Positive kernels for the spin-3/2 chain with Heisenberg couplings 1/r² and short-range Heisenberg bonds

Each site n ∈ ℤ has a spin Sₙ of length 3/2 (ħ = 1), and

H = Σₙ Σᵣ J(r) Sₙ·Sₙ₊ᵣ + Σₙ [−0.5 Sₙ·Sₙ₊₁],

with J(r) = 1/r² for every r ≥ 1. Bound the ground-state energy per site, e, with no cut-off on the range.

Bounds are rounded outwards (lower ones down, upper ones up), and each term of a lower bound, such as the self-energy, is rounded down. Gaps and percentages come from the printed numbers.

For a block of ℓ adjacent spins with total spin T, let Q(ℓ) = T² ≥ 0. Summed over positions, it holds each pair at distance r < ℓ with weight 2(ℓ − r), and each Sₙ² with weight ℓ. Since J = 1, 1/4, 1/9, 1/16, 1/25, 1/36, … is convex, the numbers a(ℓ) = [J(ℓ − 1) − 2J(ℓ) + J(ℓ + 1)]/2 are positive: a(4) = 47/3600, a(5) = 37/7200, a(6) ≈ 0.00243, a(7) ≈ 0.00129, …. Per site, the sum of a(ℓ)Q(ℓ) over ℓ ≥ 4 is ½G(0) Sₙ² + Σᵣ G(r) Sₙ·Sₙ₊ᵣ, where G equals J for r ≥ 3 and continues inwards along a straight line, G(2) = 23/144, G(1) = 5/24 and G(0) = 37/144. G is called a positive kernel because this operator is nonnegative. Odd blocks have half-integer spin and Q ≥ 3/4, so it is even at least (3/4)[a(5) + a(7) + …] ≥ 0.0055.

Taking that operator out of H leaves J − G = 19/24 at r = 1 and 13/144 at r = 2, the short-range terms, and the self-energy −(37/288) Sₙ² = −185/384. Apart from that constant, this is the sum of the translates of

K = (7/48) (S₁·S₂ + S₂·S₃) + (13/144) S₁·S₃,

and so at least K's lowest level per site. The sectors of K begin at −139/192 ≈ −0.7240 for total spin ½ (2 multiplets), −43/64 ≈ −0.672 for 3/2 (4), −59/192 ≈ −0.307 for 5/2 (3), 13/64 ≈ 0.203 for 7/2 (2) and 55/64 ≈ 0.859 for 9/2 (1). So e ≥ −0.724 − 0.4818 + 0.0055 = −1.2003.

A matrix-product state of bond dimension 24, with blocks of over 49 spins bounded piecewise by Cauchy–Schwarz, gives e ≤ −1.090. It has ⟨Q(4)⟩ = 2.45, ⟨Q(5)⟩ = 3.00, ⟨Q(6)⟩ = 2.61, ⟨Q(7)⟩ = 2.98 and ⟨Q(12)⟩ = 2.82. Its Σ a(ℓ)[⟨Q(ℓ)⟩ − min Q(ℓ)] over 4 ≤ ℓ ≤ 49 is 0.059, which is 53% of the gap from −1.090 down to −1.2003.

Using only blocks with ℓ ≥ 6 gives G(0), …, G(4) ≈ 0.1011, 0.0889, 0.0767, 0.0644, 0.0522, so J − G ≈ 0.9111, 0.1733, 0.0467, 0.0103. Sharing each remaining term unevenly among its copies on five spins gives

K = 0.08 S₁·S₂ + 0.12 S₂·S₃ + 0.1311 S₃·S₄ + 0.08 S₄·S₅ + 0.06 S₁·S₃ + 0.0533 S₂·S₄ + 0.06 S₃·S₅ + 0.02335 S₁·S₄ + 0.02335 S₂·S₅ + 0.0103 S₁·S₅.

The lowest sectors of K begin at −0.92735 for total spin ½, −0.92743 for 3/2, −0.798 for 5/2 and −0.618 for 7/2. So e ≥ −0.9275 − 0.1896 (self-energy) + 0.0016 (odd blocks) − 0.0004 (rounding of the couplings) = −1.1159.

Below, couplings that fit in a cluster are bounded by minimizing over density matrices with equal left and right marginals. The longer ones are each set to their least value, −3.75 J(r), or absorbed in a kernel that equals J at those distances. It is the straight line, or an optimized one that may hold any squares of weighted sums of 25 adjacent spins and reweight the odd blocks. A gap is the distance to −1.090 as a fraction of |e| ≈ 1.090.

spins | ΣJ beyond the cluster | bond by bond | gap | straight line | gap | optimized | gap | its time
3 | 0.39 | −2.794 | 156% | −1.2002 | 10% | −1.137 | 4.3% | 0.2 s
4 | 0.28 | −2.336 | 114% | −1.149 | 5.4% | −1.122 | 2.9% | 0.2 s
5 | 0.22 | −1.990 | 83% | −1.114 | 2.2% | −1.106 | 1.5% | 0.3 s
6 | 0.18 | −1.848 | 70% | −1.114 | 2.2% | −1.106 | 1.5% | 6 s

Altogether −1.106 ≤ e ≤ −1.090. The lower bound comes from the table's optimized entry for five spins, by a separate certificate that is not printed. On six spins the optimized kernel leaves a gap of 0.016, 47 times smaller than the 0.758 from bounding far bonds one by one. The kernels there, and the uncertified means of Sₙ·Sₙ₊ᵣ, are:

r | J | straight-line G | optimized G | mean with the optimized G | in the trial state
0 | – | 0.072 | 0.090 | – | –
1 | 1.0 | 0.065 | 0.086 | −2.829 | −2.744
2 | 0.25 | 0.057 | 0.076 | 1.640 | 1.410
3 | 0.11 | 0.050 | 0.064 | −1.373 | −0.861
4 | 0.063 | 0.043 | 0.051 | 1.640 | 0.593
5 | 0.040 | 0.035 | 0.038 | −2.829 | −0.464